12 repelling beads joined by 14 springs

Classical beads a to l move in three dimensions. Each of the springs ab, al, bc, cd, ci, cl, de, dk, ef, eh, ei, fg, gh, ij has the energy r²/2, and each of the 66 pairs of beads adds 1/r, r being their distance. Springs can cross. Enclose the lowest energy E₀.

Bounds are rounded outwards (lower ones down, upper ones up), the best c down, and energies in other dimensions up. Unless stated otherwise, gaps come from the printed bounds.

For any w > 0, 1/r ≥ m(w) − wr²/2 with m = (3/2)w^(1/3), and equality at w = 1/r³. Giving each pair a weight w leaves Σ m(w) plus a quadratic form in the positions, with the matrix Ω = L − L(w), where L is the springs' graph Laplacian and L(w) that of the weights. So Ω ⪰ 0 proves E₀ ≥ Σ m(w).

Equal weights. The degrees are 2, 2, 4, 3, 4, 2, 2, 2, 3, 1, 1, 2, and det(λ − L) = λ(λ − 2)³(λ − 6)(λ² − 4λ + 2)²(λ³ − 8λ² + 16λ − 4). Its lowest nonzero root, 0.2907, must cover the eigenvalue 12w of L(w), so w = 0.02422 (rounded down) and E₀ ≥ 28.64.

Paths. There are 14, 18, 18, 11, 4, 1 pairs at graph distances D = 1, 2, 3, 4, 5, 6. Try w = c/D³. By Cauchy–Schwarz a pair's r² is at most D times the sum of r² along a shortest path, so it loads each spring there by c/D², shared equally among such paths. The loads, divided by c, are
cd ci de ei: 1 + 4/4 + 6/9 + (9/2)/16 + 2/25 + (1/2)/36 = 3.0418
bc cl ef eh: 1 + 3/4 + 4/9 + (7/2)/16 + 2/25 + (1/2)/36 = 2.5071
dk ij: 1 + 2/4 + 5/9 + 3/16 = 2.2431
ab al fg gh: 1 + 1/4 + 1/9 + (3/2)/16 + 1/25 + (1/2)/36 = 1.5088
Loads up to 1 keep Ω ⪰ 0, so c ≈ 0.3288. The unrounded c gives m ≈ 1.0353, 0.5176, 0.3451, 0.2588, 0.2071, 0.1725 and E₀ ≥ 33.87. Testing Ω directly allows c = 0.425, for 36.89.

Free weights. E is convex in the Gram matrix of the beads, so its minimum in 11 dimensions is easy to find, and its unrounded distances give the best w, here rounded down.
pairs | D | r | w | m | r in 3D
ab al fg gh | 1 | 1.138 | 0.679 | 1.3184 | 1.14
bc cl ef eh | 1 | 1.426 | 0.344 | 1.0510 | 1.43
cd ci de ei | 1 | 1.570 | 0.258 | 0.9549 | 1.57
dk ij | 1 | 1.298 | 0.456 | 1.1546 | 1.30
ac eg | 2 | 2.166 | 0.0983 | 0.6923 | 2.17
bd bi df dh dl fi hi il | 2 | 2.780 | 0.0465 | 0.5394 | 2.78
bl fh | 2 | 1.359 | 0.398 | 1.1034 | 1.36
ce | 2 | 2.578 | 0.0583 | 0.5816 | 2.58
cj ck ej ek | 2 | 2.545 | 0.0606 | 0.5892 | 2.54
di | 2 | 1.791 | 0.174 | 0.8374 | 1.79
ad ai dg gi | 3 | 3.570 | 0.0219 | 0.4197 | 3.57
be cf ch el | 3 | 3.892 | 0.0169 | 0.3849 | 3.89
bj bk fj fk hj hk jl kl | 3 | 3.427 | 0.0248 | 0.4374 | 3.43
dj ik | 3 | 3.089 | 0.0339 | 0.4855 | 3.09
ae cg | 4 | 4.745 | 0.00936 | 0.3161 | 4.74
aj ak gj gk | 4 | 4.093 | 0.0145 | 0.3658 | 4.09
bf bh fl hl | 4 | 5.176 | 0.00721 | 0.2898 | 5.09–5.26
jk | 4 | 4.388 | 0.0118 | 0.3415 | 4.39
af ah bg gl | 5 | 6.037 | 0.00454 | 0.2484 | 6.04
ag | 6 | 6.911 | 0.00302 | 0.2168 | 6.91
Ω has the diagonal 0.449, 0.401, 2.475, 1.59, 2.475, 0.401, 0.449, 0.401, 1.59, 0.249, 0.249, 0.401, and exact elimination finds only the positive pivots 0.449, 0.171, 0.450, 0.932, 2.06, 0.203, 0.008, 0.003, 0.189, 0.001, 0.001. So E₀ ≥ 39.783. Weights of 14 digits (0.01 s) give 39.80674, and with the best of 150 descents in 3D,
39.80674 ≤ E₀ ≤ 39.80710.

Relative to the upper bound, the gap is 28% with equal weights, 15% with paths, 7.3% with the best c and 0.00090% with free weights. The relaxed optimum spans 4 dimensions (numerically), with Σx² = 53.1, 11.2, 0.923, 0.923 along its principal axes. The trial has Σx² = 53.1, 11.2, 1.85. Of the gap, from unrounded values, under 0.1% is the quadratic form Ω, and the tangents lose over 99.9%, led by the row of bf (99.9%). The best energies found in 1D (47.4320) and in 2D (39.8889) obey the same bound.